Delsarte–Yudin bounds for 63 particles on the sphere S² with the Riesz repulsion 1/r⁶

N = 63 classical particles lie on the unit sphere in ℝ³, and r is the chord between two. The energy E sums 1/r⁶ over all 1953 pairs, and E₀ is its minimum.

Bounds are rounded outwards (lower ones down, upper ones up). Gaps come from the printed bounds, and shares of the gap are rounded so that they add up.

With t = x·y = 1 − r²/2, a pair has f(t) = 1/(2 − 2t)³. The zonal polynomials of S² are P₁ = t, P₂ = (3t² − 1)/2, P₃ = (5t³ − 3t)/2, P₄ = (35t⁴ − 30t² + 3)/8, P₅ = (63t⁵ − 70t³ + 15t)/8, P₆ = (231t⁶ − 315t⁴ + 105t² − 5)/16, … By the addition theorem, each structure factor S_k = 1 + (2/63) Σ_pairs P_k(t) is a sum of squares. For h = Σ c_k P_k,
E = 1984.5 c₀ − 31.5 h(1) + Σ_pairs (f − h) + 31.5 Σ_(k≥1) c_k S_k,
so E₀ ≥ 1984.5 c₀ − 31.5 h(1) if h ≤ f and c₁, c₂, … ≥ 0.

Where should h touch f? The uniform moments are ⟨t^j⟩ = 0, 1/3, 0, 1/5, 0, 1/7, 0, 1/9, 0, … If S₁ to S_m vanished, a particle's 62 partners would have Σ t^j = 63⟨t^j⟩ − 1 = −1, 20, −1, 58/5, −1, 8, −1, 6, −1, … up to j = m. Rule m, the Gauss or Radau quadrature for these sums, puts w partners at each root t of a polynomial. As f's derivatives are nonnegative, its Hermite interpolant there is an h ≤ f. Each has c_k ≥ 0, and proves E₀ ≥ 31.5 Σ w f. The last column is the rule's own 1 + Σ w P_(m+1)(t), which no real configuration can make negative. The table skips some m, and its entries are calculated from the unrounded t and w.
m | polynomial | t (w) | f(t) | lower bound | S_(m+1)
1 | 62t + 1 | −0.016 (62) | 0.1191 | 232 | −30
2 | (t + 1)(61t − 19) | −1 (15.49), 0.311 (46.51) | 0.01563, 0.3830 | 568 | −33
3 | 59t² + 2t − 19 | −0.585 (30.96), 0.551 (31.04) | 0.03141, 1.379 | 1379 | −22
4 | (t + 1)(95t² − 34t − 19) | −1 (6.87), −0.303 (31.71), 0.661 (23.42) | 0.01563, 0.05654, 3.198 | 2419 | −24
5 | 90t³ + 5t² − 52t − 1 | −0.779 (17.16), −0.019 (27.47), 0.743 (17.37) | 0.02220, 0.1181, 7.331 | 4124 | −18
7 | 1645t⁴ + 140t³ − 1350t² − 60t + 129 | −0.864 (10.71), −0.355 (20.08), 0.310 (20.12), 0.824 (11.09) | 0.01929, 0.05024, 0.3806, 23.01 | 8322 | −15
10 | (t + 1)(363t⁵ − 105t⁴ − 330t³ + 70t² + 55t − 5) | −1 (1.69), −0.810 (9.71), −0.412 (14.76), 0.085 (15.89), 0.553 (12.9), 0.874 (7.04) | 0.01563, 0.02108, 0.04437, 0.1634, 1.395, 61.89 | 14409 | −11
12 | (t + 1)(429t⁶ − 66t⁵ − 495t⁴ + 60t³ + 135t² − 10t − 5) | −1 (1.2), −0.864 (7.04), −0.568 (11.25), −0.172 (13.31), 0.250 (12.9), 0.623 (10.24), 0.884 (6.06) | 0.01563, 0.01931, 0.03240, 0.07763, 0.2969, 2.332, 80.99 | 16372 | −5.3
13 | 858t⁷ + 429t⁶ − 1188t⁵ − 495t⁴ + 450t³ + 135t² − 40t − 5 | −0.956 (3.55), −0.774 (7.76), −0.475 (10.85), −0.103 (12.32), 0.287 (11.92), 0.635 (9.68), 0.886 (5.92) | 0.01671, 0.02238, 0.03894, 0.09324, 0.3452, 2.565, 83.88 | 16616 | 1.0
At m = 14, the rule has a root outside (−1, 1). Rule 13 has S₁₅ = 15, S₁₆ = 0.45, S₁₇ = −5.7, S₁₈ = 1.3, S₁₉ = −0.90.

For an explicit h of degree 5, round the nodes to −0.8, −0.8, 0, 0, 0.7, 0.7 (doubled where h is tangent). Calculated unrounded and shown to 4 decimals, f's divided differences are
order 0: 0.0214, 0.0214, 0.125, 0.125, 4.6296, 4.6296
order 1: 0.0357, 0.1295, 0.375, 6.4352, 46.2963
order 2: 0.1172, 0.3069, 8.6574, 56.9444
order 3: 0.2372, 5.567, 68.9815
order 4: 3.5532, 42.2763
order 5: 25.8154
h = 0.0214 + 0.0357(t + 0.8) + 0.1172(t + 0.8)² + 0.2372(t + 0.8)²t + 3.5532(t + 0.8)²t² + 25.8154(t + 0.8)²t²(t − 0.7)
= 0.125 + 0.375t − 8.7946t² − 6.4691t³ + 26.7871t⁴ + 25.8154t⁵
= 2.5509 + 7.5573 P₁ + 9.4438 P₂ + 8.8859 P₃ + 6.1228 P₄ + 3.2781 P₅.
Here f − h = (t + 0.8)²t²(t − 0.7)² f⁽⁶⁾(ξ)/720 ≥ 0, h(1) = 37.8388 and E₀ ≥ 3870.

Rule 13 violates S₁₇ ≥ 0. Linear programs go further, with h ≤ f proved in interval arithmetic.
degree | k > 13 held at S_k ≈ 0 | nearest shells t (w) with w ≥ 0.01, uncertified | lower bound | next S_k ≤ −0.002 (k ≤ 36) | seconds
17 | 17 | 0.299 (11.38), 0.637 (9.54), 0.886 (5.9) | 16652 | S₁₈ = −3.8 | 0.09
18 | 16, 17, 18 | 0.308 (10.78), 0.638 (9.46), 0.886 (5.89) | 16665 | S₁₉ = −6.4 | 0.1
19 | 16, 17, 18, 19 | 0.36 (7.01), 0.643 (9.12), 0.886 (5.86) | 16710 | S₂₀ = −4.2 | 0.06
20 | 16, 17, 18, 19, 20 | 0.416 (4.52), 0.647 (8.74), 0.887 (5.84) | 16740 | S₂₁ = −6.1 | 0.07
36 | 16, 17, 18, 19, 20, 21, 22, 23, 24, 27, 28, 32, 33, 34, 35, 36 | 0.575 (5.24), 0.677 (5.17), 0.887 (5.75) | 16834 | – | 0.2

The best of 1000 numerical descents has, numerically, the point group D3, 11 kinds of site and the Delaunay coordinations 5 (×12), 6 (×51), with t from −1 to 0.903. Its verified energy gives 16834 ≤ E₀ ≤ 17480. Relative to the upper bound, the gap is 99% at degree 1, 97% at 2, 92% at 3, 86% at 4, 76% at 5, 52% at 7, 18% at 10, 6.3% at 12, 4.9% at 13, 4.7% at 17, 4.7% at 18, 4.4% at 19, 4.2% at 20 and 3.7% at 36.

Of the remaining gap of 646, Σ (f − h) supplies 54.6% (all shares are uncertified, and from unrounded values). Here the trial's pairs are assigned to the relaxed optimum's nearest shell in t, for the first 7 of 16:
r | partners, relaxed | partners, trial | share of gap
0.475 | 5.75 | 5.81 | 50.2%
0.804 | 5.17 | 4.95 | 3.8%
0.921 | 5.24 | 5.9 | 0.5%
1.181 | 8.62 | 7.81 | 0.1%
1.302 | 3.07 | 3.24 | under 0.1%
1.342 | 1.57 | 2.38 | under 0.1%
1.490 | 7.12 | 4.86 | under 0.1%
The S_k supply 45.4%, with 18.8% from those that the next table leaves out. Forbidding P_k at degree 36 adds the last column to the relative gap. A 0 means zero within the solvers' tolerance.
k | c_k | relaxed S_k | trial S_k | share of gap | loss
1 | 71.5 | 0 | 0 | 0% | 96%
2 | 108 | 0 | 0.00036 | 0.2% | 94%
10 | 35.0 | 0 | 0.026 | 4.4% | 20%
11 | 19.2 | 0 | 0.0033 | 0.3% | 12%
12 | 8.43 | 0 | 0.024 | 1.0% | 5.3%
13 | 2.37 | 0 | 0.77 | 9.0% | 1.2%
14 | 0 | 4.7 | 5.1 | 0% | 0
15 | 0 | 7.8 | 5.0 | 0% | 0
16 | 1.07 | 0 | 0.70 | 3.7% | 0.18%
18 | 2.93 | 0 | 0.56 | 8.0% | 0.55%

No slack term can exceed the gap, so a ground state has every r ≥ 0.31 (by interval bounds on the last f − h; the trial's least is 0.441) and S₁ ≤ 646/(31.5c₁) ≤ 0.29, or |Σx| ≤ 4.3.